Two-electron density-matrix bounds for singlet MoC at 2.4 Å, (10e, 10o)

The bond is stretched from 1.67 to 2.4 Å. H is the Coulomb Hamiltonian of 10 electrons in the 10 natural orbitals of a ¹A₁ CASSCF/def2-SVP (core potential on Mo) solution, with 5 inner orbitals (3 a₁, 1 b₁, 1 b₂) kept full. This finite model is defined by its integrals in double precision, and its lower bounds say nothing about the continuum.

Orbitals (C2v labels; main atomic weights; outer means beyond the valence shells):
1 (a₁): C 2sσ
2 (a₁): σ; C 2p 44%, Mo 4d 41%
3 (b₁), 4 (b₂): π; Mo 4d 61%, C 2p 38%
5 (a₁), 6 (a₂): Mo 4dδ
7 (b₁), 8 (b₂): π*; C 2p 60%, Mo 4d 39%
9 (a₁): σ*; C 2p 49%, Mo 4d 45%
10 (a₁): partly outer σ

The determinant Φ with occupations |2222200000⟩ lies at −104.8544 hartree. E is H's lowest singlet eigenvalue, in millihartree (mEh) from there, and −E will be called the correlation energy. How closely does each positivity condition bound E, and what does it forbid?

Energy bounds are rounded outwards (lower ones down, upper ones up). The gaps and percentages that follow come from the printed numbers, and are rounded down where marked ≥.

⟨H⟩ is linear in the one- and two-electron density matrices (the moments), so its minimum under conditions that every state obeys is a lower bound, here certified in interval arithmetic. The minimizing moments are called the optimum. With annihilators a, occupations n = a†a and their total N, ⟨B†B⟩ ≥ 0 for any linear combination B of monomials aa (D), a†a† (Q) or a†a (G). For aaa (T1) or a†aa (T2), the three-electron terms cancel in ⟨B†B + BB†⟩ ≥ 0. The moments are spin-invariant, and obey the sum rules ⟨X(N − 10)⟩ = ⟨XS_z⟩ = 0 for X = 1 or a†a. So the 10 electrons form 15 singlet and 30 triplet pairs, as do the 10 holes. The 755 distinct moments fill blocks of these sizes.
operators | A₁ | A₂ | B₁ | B₂
D, Q, spin 0 | 22 | 9 | 12 | 12
D, Q, spin 1 | 12 | 9 | 12 | 12
G, spin 0 | 34 | 18 | 24 | 24
G, spin 1 | 34 | 18 | 24 | 24
T1, spin 1/2 | 93 | 73 | 82 | 82
T1, spin 3/2 | 24 | 32 | 32 | 32
T2, spin 1/2 | 284 | 220 | 248 | 248
T2, spin 3/2 | 117 | 105 | 114 | 114

Full CI (4,984 ¹A₁ functions) gives a state Ψ with the leading weights |2222200000⟩ 0.288, |2222020000⟩ 0.288, |2202022000⟩ 0.030, |2220020200⟩ 0.030, |2202202000⟩ 0.030, |2220200200⟩ 0.030 and occupations 1.972, 1.680, 1.645, 1.645, 1.001, 1.001, 0.359, 0.359, 0.319, 0.022. With such a weight, Φ may lie well above the Hartree–Fock determinant, which would make relative gaps look smaller. Another singlet has practically the same energy, so an optimum may resemble a mixture of states more than Ψ. Ψ proves E ≤ −309.52 and is numerically exact, so a lower bound's gap to that is its own slack. Among cheaper upper bounds, CISD (102 functions) gives −220, CISDT (530 functions) gives −232 and CISDTQ (1,712 functions) gives −286.

In the ladder, Pauli caps each spin orbital at one electron. An eigenvalue is the least value of a condition's mean square over B with coefficients of norm 1, and the last column has those below −10⁻⁵ of the next two conditions, at each optimum.
conditions | E ≥ | gap | gap over −E | seconds | eigenvalues
D | −6848 | 6538.48 | 2112% | 0.3 | Q −4.0, G −14
D+Pauli | −5787 | 5477.48 | 1770% | 0.3 | Q −1.0, G −5.8
DQ | −3985 | 3675.48 | 1187% | 0.4 | G −4.0, T1 −0.50
DG | −399.8 | 90.28 | 29% | 0.5 | Q −0.22, T1 −0.23
DQG | −366.1 | 56.58 | 18% | 0.5 | T1 −0.11, T2 −0.17
DQG+T1 | −346.3 | 36.78 | 12% | 1.3 | T2 −0.065
DQG+T2 | −319.68 | 10.16 | 3.3% | 7.6 | T1 −0.014
DQG+T1+T2 | −319.41 | 9.89 | 3.2% | 7.8 | –

D alone lets orbital 1 [C 2sσ] hold 4.28 electrons, and Pauli closes 16% of the D gap.

The D+Pauli optimum violates Q, for example on orbital 1 [C 2sσ]. For B = a†₁↑a†₁↓, B†B = (1−n₁↑)(1−n₁↓) = 1 − n₁↑ − n₁↓ + n₁↑n₁↓ has the mean 0.006 in Ψ, but −0.800 in that optimum. In all, Q closes 33% of the D+Pauli gap. Imposing this inequality alone gives E ≥ −5603, or 10% of the gain from Q.

The DQ optimum violates G, for example on orbitals 2 [σ], 9 [σ*] and 10 [partly outer σ]. Take B₁ = a†₁₀↑a₂↑ and B₂ = a†₁₀↑a₉↑.
rounded mean of | Ψ | DQ
B₁†B₁ = n₂↑(1−n₁₀↑) = n₂↑ − n₂↑n₁₀↑ | 0.833 | −0.064
B₂†B₂ = n₉↑(1−n₁₀↑) = n₉↑ − n₉↑n₁₀↑ | 0.157 | −0.199
B₁†B₂ = (1 − n₁₀↑)a†₂↑a₉↑ | 0.000 | −0.628
The last column's −0.199 for B₂ is already impossible, and the cross term makes it worse. For B = B₁ + B₂, ⟨B†B⟩ = −0.064 − 0.199 − 2×0.628 = −1.519, against 0.990 in Ψ. In all, G closes 98% of the DQ gap. Imposing this 2×2 block alone gives E ≥ −3981, or 0.1% of the gain from G. All of G on these 3 orbitals gives E ≥ −3956, or 0.8% of that gain.

The DG optimum violates Q, for example on orbitals 4 [π] and 5, 6 [Mo 4dδ]. Take B₁ = a†₆↑a†₆↓, B₂ = a†₅↑a†₅↓ and B₃ = a†₄↑a†₄↓.
rounded mean of | Ψ | DG
B₁†B₁ = (1−n₆↑)(1−n₆↓) = 1 − n₆↑ − n₆↓ + n₆↑n₆↓ | 0.498 | 0.195
B₂†B₂ = (1−n₅↑)(1−n₅↓) = 1 − n₅↑ − n₅↓ + n₅↑n₅↓ | 0.498 | 0.195
B₃†B₃ = (1−n₄↑)(1−n₄↓) = 1 − n₄↑ − n₄↓ + n₄↑n₄↓ | 0.112 | 0.106
B₁†B₂ = a₆↓a₆↑a†₅↑a†₅↓ = a†₅↑a†₅↓a₆↓a₆↑ | −0.497 | −0.125
B₁†B₃ = a₆↓a₆↑a†₄↑a†₄↓ = a†₄↑a†₄↓a₆↓a₆↑ | 0.000 | −0.127
B₂†B₃ = a₅↓a₅↑a†₄↑a†₄↓ = a†₄↑a†₄↓a₅↓a₅↑ | 0.000 | −0.127
For B = B₁ + B₂ + B₃, the last column gives ⟨B†B⟩ = 0.195 + 0.195 + 0.106 − 2×0.125 − 2×0.127 − 2×0.127 = −0.262, against 0.114 in Ψ. In all, Q closes 37% of the DG gap. Imposing this 3×3 block alone gives E ≥ −399.6, or 0.6% of the gain from Q. All of Q on these 3 orbitals gives E ≥ −399.6, or 0.6% of that gain.

The DQG optimum violates T1, for example on orbitals 2 [σ] and 9 [σ*]. For B = a₉↑a₂↓a₂↑ (braces are anticommutators), {B†, B} = n₂↑n₂↓n₉↑ + (1−n₂↑)(1−n₂↓)(1−n₉↑) = 1 − n₂↑ − n₂↓ − n₉↑ + n₂↑n₂↓ + n₂↑n₉↑ + n₂↓n₉↑ has the mean 0.006 in Ψ, but −0.026 in that optimum. In all, T1 closes 35% of the DQG gap. Imposing this inequality alone gives E ≥ −365.9, or 1.0% of the gain from T1. All of T1 on these 2 orbitals gives E ≥ −365.8, or 1.5% of that gain.

The DQG optimum violates T2, for example on orbitals 2 [σ] and 5, 6 [Mo 4dδ]. For B = a†₂↓a₆↑a₅↑, {B†, B} = (1−n₂↓)n₅↑n₆↑ + n₂↓(1−n₅↑)(1−n₆↑) = n₂↓ − n₂↓n₅↑ − n₂↓n₆↑ + n₅↑n₆↑ has the mean 0.001 in Ψ, but −0.029 in that optimum. In all, T2 closes 82% of the DQG gap. Imposing this inequality alone gives E ≥ −365.9, or 0.4% of the gain from T2. All of T2 on these 3 orbitals gives E ≥ −365.9, or 0.4% of that gain.

The DQG+T1 optimum violates T2, for example on orbitals 2 [σ], 5, 6 [Mo 4dδ] and 9 [σ*]. Take B₁ = a†₉↓a₆↑a₅↑ and B₂ = a†₂↓a₆↑a₅↑.
rounded mean of | Ψ | DQG+T1
{B₁†, B₁} = n₅↑n₆↑(1−n₉↓) + (1−n₅↑)(1−n₆↑)n₉↓ = n₉↓ + n₅↑n₆↑ − n₅↑n₉↓ − n₆↑n₉↓ | 0.001 | 0.125
{B₂†, B₂} = (1−n₂↓)n₅↑n₆↑ + n₂↓(1−n₅↑)(1−n₆↑) | 0.001 | 0.000
{B₁†, B₂} = −[n₅↑n₆↑ − (1−n₅↑)(1−n₆↑)]a†₂↓a₉↓ = (1 − n₅↑ − n₆↑)a†₂↓a₉↓ | 0.000 | 0.033
In the last column B₂ has a mean square of about zero, which by Cauchy–Schwarz leaves no room for such a cross term. For B = B₁ − 3B₂, ⟨B†B + BB†⟩ = 0.125 + 9×0.000 − 6×0.033 = −0.073, against 0.010 in Ψ. In all, T2 closes 73% of the DQG+T1 gap. Imposing this 2×2 block alone gains next to nothing. All of T2 on these 4 orbitals gains next to nothing.

The optima's moments, here and above, are uncertified. In this selection, n with no arrow counts both spins, and S is an orbital's spin.
rounded mean of | Ψ | DQG+T1+T2 | DQG+T1 | DQG | DQ
n₁ | 1.972 | 1.963 | 1.958 | 1.941 | 1.000
n₂ | 1.680 | 1.583 | 1.531 | 1.578 | 1.000
n₃, n₄ | 1.645 | 1.597 | 1.566 | 1.554 | 1.000
n₅, n₆ | 1.001 | 1.062 | 1.131 | 1.103 | 1.000
n₇, n₈ | 0.359 | 0.393 | 0.385 | 0.403 | 1.000
n₉ | 0.319 | 0.325 | 0.312 | 0.319 | 1.000
n₁₀ | 0.022 | 0.026 | 0.034 | 0.044 | 1.000
a†₆↑a†₆↓a₅↓a₅↑ | −0.497 | −0.180 | −0.107 | −0.066 | 0.004
a†₇↑a†₇↓a₃↓a₃↑ | −0.275 | −0.253 | −0.241 | −0.252 | −0.282
a†₉↑a†₉↓a₂↓a₂↑ | −0.256 | −0.233 | −0.221 | −0.259 | −0.072
S₃·S₄ | −0.048 | −0.051 | −0.062 | −0.043 | −0.429
S₇·S₈ | −0.047 | −0.044 | −0.052 | −0.046 | −0.415

So −319.41 ≤ E ≤ −309.52. CISD provably holds at least 220/366.1 ≥ 60.0% of the correlation energy by DQG, and 220/319.41 ≥ 68.8% by DQG+T1+T2.